Error bounds on the dipole moment μ_z of quartet BeC⁺

BeC⁺ has a bond of 1.58 Å, with z pointing from Be to C. Ĥ is the Coulomb Hamiltonian of 5 electrons (4 more are frozen) in 8 orbitals: 3σ² 4σ¹ 1π² of Hartree–Fock (ROHF) in cc-pVTZ, and the 4 virtual combinations closest to the ANO-RCC-MB space. Its rounded integrals define a finite-basis problem, not the continuum one. Energies are in mEh, with totals counted from E(ROHF) = −52.044 Eh. The spin-averaged Fock levels are 3σ −987 (66% on C), 4σ −431 (96% on C), 1π −375 (83% on C), 5σ −272 (97% on Be), 2π −74 (83% on Be) and 6σ 264 (65% on Be). Percentages are uncertified weights of orbitals on atoms and, below, of vectors in excitations i → a of the ROHF determinant (only the largest are listed).

ψ is the lowest of 144 ⁴A₂ states (in C₂v), and A is the dipole moment μ_z, Σqz over all charges q, about the centre of nuclear charge (in D). Operators are projected on these states. Atomic orbitals are the valence ANO-RCC-MB functions, projected on the active orbitals and Löwdin-orthogonalized. Enclose ⟨A⟩ in ψ from the means E, a and standard deviations σ, Δ of Ĥ, A in trial states φ: Ritz vectors in the Hartree–Fock determinant's Krylov spaces. A sharp floor under the second level may be used. Bounds are rounded outwards. Widths are taken from the printed bounds; other table entries, intermediate steps and diagnostics use unrounded values.

As an exception, ratios quoted in the text come from the printed numbers. Bounds on sin θ are rounded up, and the worst-case cos θ down.

The one-electron matrix of A has the rounded eigenvalues −5.35, −2.91 (×2), −1.31, 2.21, 4.76 (×2), 8.71, and the frozen electrons add 3.05. Filling the unrounded ones from either end with 4 up spins and 1 down spin gives A₋ = −14.8 ≤ A ≤ A₊ = 32.3. Shell by shell, ROHF gives 3.050 (frozen electrons) − 2×0.721 (3σ) − 4.115 (4σ) − 2×1.936 (1π) ≈ −6.38. The determinant's Δ² = 2×2.55² (1π → 2π) + 1.99² (3σ → 4σ) + 1.50² (4σ → 5σ) + 1.46² (4σ → 6σ) + 2×0.988² (3σ → 6σ) + 2×0.651² (3σ → 5σ) ≈ 4.9², and its σ² = 176² is 31% 3σ 1π → 2π 6σ, 21% 3σ² → 6σ² and 9.3% 3σ 1π → 4σ 2π. The second ⁴A₂ level (77% 4σ → 5σ), rounded down, is β = 136. A verified Cholesky factorization of Ĥ − β plus a rank-one term proves that only ψ lies below it (this step needs the whole matrix, and is not timed below).

Write ψ = φ cos θ + χ sin θ, with χ ⊥ φ. Any admixture of levels above β adds to the spread of φ's energy, so (Temple, Eckart) tan θ ≤ σ/(β − E), which for Krylov 2 is 70.37/(136 + 24.5): at worst, sin θ = 0.4016 and cos θ = 0.9158. If B ⪰ 0 has mean b in φ, Cauchy–Schwarz gives ⟨B⟩ ≥ ⟨ψ|B|φ⟩²/b ≥ (b cos θ − Δ sin θ)²/b for a positive bracket (Weinhold). Here a = −6.27 and Δ = 4.451. For B = A + 14.8 the bracket is 8.53×0.9158 − 4.451×0.4016 = 6.02, so ⟨A⟩ ≥ −14.8 + 6.02²/8.53 ≈ −10.6. For B = 32.3 − A the bracket is 38.57×0.9158 − 4.451×0.4016 = 33.53, so ⟨A⟩ ≤ 32.3 − 33.53²/38.57 ≈ 3.2.

The same steps for each trial state, with the milliseconds taken to find it, give:
φ | dimension | ms | E | σ | a | Δ | sin θ ≤ | lower | upper
ROHF | 1 | <0.1 | 0.0 | 176 | −6.38 | 4.92 | 0.792 | −14.7 | 22.3
Krylov 2 | 2 | 0.4 | −24.5 | 70.4 | −6.27 | 4.45 | 0.402 | −10.6 | 3.2
Krylov 4 | 4 | 0.8 | −29.1 | 26.9 | −6.02 | 4.34 | 0.161 | −7.6 | −3.6
Krylov 6 | 6 | 1 | −29.8 | 13.1 | −5.85 | 4.43 | 0.0791 | −6.6 | −4.9
Krylov 8 | 8 | 1 | −30.0 | 5.42 | −5.75 | 4.50 | 0.0327 | −6.05 | −5.41
Krylov 12 | 12 | 2 | −30.1 | 1.15 | −5.73 | 4.51 | 0.00694 | −5.80 | −5.66
Krylov 16 | 16 | 2 | −30.1 | 0.192 | −5.728 | 4.51 | 0.00116 | −5.739 | −5.717

The ROHF value, −6.3785, is first excluded by Krylov 8, and Krylov 16 proves that correlation in this space raises ⟨A⟩ by 0.639 to 0.662 D. ⟨A⟩ is negative, as Krylov 4 is the first to prove. The width at Krylov 16 is 3.4% of 0.651, the distance from ROHF's −6.379 to the uncertified true −5.728.

Diagonalization (uncertified) gives E₀ = −30.06 and ⟨A⟩ = −5.7277, and locates the slack. For some of the trial states, the table compares the bound on sin θ that an exact E₀ would allow with the true value, and then shows what the error χ is made of and how much it changes ⟨A⟩:
φ | E − E₀ | Eckart's √((E − E₀)/(β − E₀)) | true sin θ | χ | unsigned cosine of χ and (A − a)φ | linear term, sin 2θ ⟨χ, Aφ⟩ | ⟨A⟩ − a
Krylov 2 | 5.5 | 0.19 | 0.11 | 52% singles | 0.52 | 0.50 | 0.54
Krylov 4 | 0.94 | 0.076 | 0.056 | 89% singles | 0.58 | 0.28 | 0.30
Krylov 6 | 0.23 | 0.038 | 0.027 | 88% singles | 0.48 | 0.12 | 0.12
Krylov 8 | 0.031 | 0.014 | 0.011 | 91% singles | 0.20 | 0.019 | 0.020
Krylov 12 | 0.0015 | 0.0031 | 0.0021 | 77% singles | 0.013 | −0.00025 | −0.00022

At Krylov 4, the bound on sin θ is 2.9 times the truth: it allows for an error only 166 above E₀, while the root-mean-square excitation is 482.

With Krylov 16's sin θ ≤ 0.00116, other observables are bounded too:
observable | range | ROHF | a | Δ | lower | upper
inverse-distance sum at Be, Σ1/r over the active electrons, with r measured from the Be nucleus (in a₀⁻¹) | [1.51, 2.72] | 1.9797 | 1.98884 | 0.182 | 1.98841 | 1.98927
spin population of C, n↑ − n↓ on that atom for the largest S_z | [−1, 4] | 2.6257 | 2.5432 | 0.792 | 2.5414 | 2.5451

Varying Be–C, with new orbitals, Krylov 16 gives:
Be–C | β − E | σ | sin θ ≤ | range | a | Δ | lower | upper
1.40 Å | 190 | 0.0970 | 0.000511 | [−13.5, 29.7] | −5.1393 | 4.12 | −5.1435 | −5.1350
1.58 Å | 166 | 0.192 | 0.00116 | [−14.8, 32.3] | −5.728 | 4.51 | −5.739 | −5.717
1.80 Å | 134 | 0.352 | 0.00264 | [−16.5, 35.4] | −6.302 | 5.02 | −6.329 | −6.275
2.10 Å | 99 | 0.459 | 0.00466 | [−18.7, 39.7] | −6.47 | 5.69 | −6.53 | −6.41
2.50 Å | 88 | 0.715 | 0.00817 | [−21.7, 45.4] | −6.35 | 5.69 | −6.45 | −6.25

So ⟨A⟩ falls at each step up to 2.10 Å.